Exact dimer ground states of a spin-1 chain with one dimer per cell

Each cell n ∈ ℤ has spins aₙ and bₙ of length 1 (ħ = 1), in that order. With Tₙ = aₙ + bₙ,

H = D + λV, D = Σₙ 0.5 Tₙ², V = Σₙ [aₙ·Tₙ₊₁ − bₙ·Tₙ₊₁].

Singlets on these dimers have energy 0. Bracket the range −λ₋ ≤ λ ≤ λ₊ in which no state is lower.

Bounds are rounded outwards (lower ones down, upper ones up), but values after ≈ are rounded to the nearest. Percentages come from the printed bounds.

If C is a spin, or a sum of spins, outside a dimer of total spin T, and has length at most ℓ, then −r T²/2 ≤ C·T ≤ ℓ T²/2, with r = 1 for ℓ = ½ and ℓ + 1 otherwise, the triplet being the worst case. H ≥ 0 as long as each dimer's term in D pays for its terms in λV.

For λ > 0, the terms of V, grouped by dimer, obey aₙ₋₁·Tₙ − bₙ₋₁·Tₙ ≥ −(2 + 1) Tₙ²/2, so λ₊ ≥ 1/3. H is also the sum of the translates of

0.25 T₂² + 0.25 T₃² + λ[a₂·T₃ − 1.25 b₁·T₂ + 0.25 b₂·T₃],

which on b₁…b₃ first turns negative at |λ| = 0.6126 for total spin 0, 0.4031 for 1, 0.3993 for 2 and 0.5948 for 3 (and no sooner for any other), so λ₊ ≥ 0.399.

Any state with ⟨λV⟩ < 0 wins once |λ| > ⟨D⟩/|⟨V⟩|. Trial states that gained little or nothing are left out. As a product state that repeats every two cells, couple b₁ + a₂ (spin 2) with a₁ to total spin 1, pointing up, so that, for example, ⟨a₁·b₁⟩ = −3/2, ⟨bᶻ₁⟩ = 3/4 and ⟨aᶻ₁⟩ = −1/2; point b₂ up. Per cell this has ⟨D⟩ = 13/8 and ⟨V⟩ = −61/32, so λ₊ ≤ 52/61 ≈ 0.8525. The best state of a finite run, with singlets elsewhere, gives λ₊ ≤ 0.5898 on a₁…b₂ (total spin 1), 0.4969 on a₁…b₃ (1) and 0.4772 on a₁…b₄ (1). Matrix-product states of bond dimension χ give λ₊ ≤ 0.5818/1.2590 ≤ 0.4622 (χ = 8), 0.5340/1.1657 ≤ 0.4581 (χ = 16) and 0.5425/1.1869 ≤ 0.4571 (χ = 32). The shares printed above for b₁…b₃ are rounded, so its optimized bound below is higher. Sharing each term among its copies in a cluster, equally or optimally, gives these lower bounds on λ₊:

best cluster tried of each length | equal shares | optimized | short of 0.4571 by | time
a₁…b₂ | 0.294 | 0.3779 | 17% | 0.02 s
b₁…b₃ | 0.347 | 0.400 | 12% | 0.02 s
a₁…b₃ | 0.331 | 0.423 | 7.5% | 0.06 s
b₁…b₄ | 0.378 | 0.431 | 5.7% | 0.2 s
a₁…b₄ | 0.357 | 0.436 | 4.6% | 2 s

So 0.436 ≤ λ₊ ≤ 0.4571. The lower bound comes from the row a₁…b₄, and the upper from the state with χ = 32, by separate certificates that are not printed.

For λ < 0, the terms of −V, grouped by dimer, obey bₙ₋₁·Tₙ − aₙ₋₁·Tₙ ≥ −(2 + 1) Tₙ²/2, so λ₋ ≥ 1/3. H is also the sum of the translates of

0.2 T₂² + 0.3 T₃² + λ[a₂·T₃ − 0.5 b₁·T₂ − 0.5 b₂·T₃],

which on b₁…b₃ first turns negative at |λ| = 0.4000 for total spin 0, 0.4039 for 1, 0.4613 for 2 and 0.6214 for 3 (and no sooner for any other), so λ₋ ≥ 0.4.

As a product state that repeats every two cells, couple a₂ + b₃ (spin 2) with b₂ to total spin 1, pointing up, so that, for example, ⟨a₂·b₂⟩ = −3/2, ⟨aᶻ₂⟩ = 3/4 and ⟨bᶻ₂⟩ = −1/2; point a₁ up. Per cell this has ⟨D⟩ = 13/8 and ⟨V⟩ = 61/32, so λ₋ ≤ 52/61 ≈ 0.8525. Finite runs give λ₋ ≤ 0.5898 on a₁…b₂ (total spin 1), 0.4969 on a₁…b₃ (1) and 0.4772 on a₁…b₄ (1). Matrix-product states give λ₋ ≤ 0.5306/1.1461 ≤ 0.463 (χ = 8), 0.5311/1.1599 ≤ 0.4579 (χ = 16) and 0.5422/1.1861 ≤ 0.4572 (χ = 32). Clusters give these lower bounds on λ₋:

best cluster tried of each length | equal shares | optimized | short of 0.4572 by | time
a₁…b₂ | 0.294 | 0.3779 | 17% | 0.03 s
b₁…b₃ | 0.372 | 0.4 | 13% | 0.04 s
a₁…b₃ | 0.331 | 0.423 | 7.5% | 0.09 s
b₁…b₄ | 0.401 | 0.426 | 6.8% | 0.3 s
a₁…b₄ | 0.357 | 0.436 | 4.6% | 3 s

So 0.436 ≤ λ₋ ≤ 0.4572. The lower bound comes from the row a₁…b₄, and the upper from the state with χ = 32, by separate certificates that are not printed.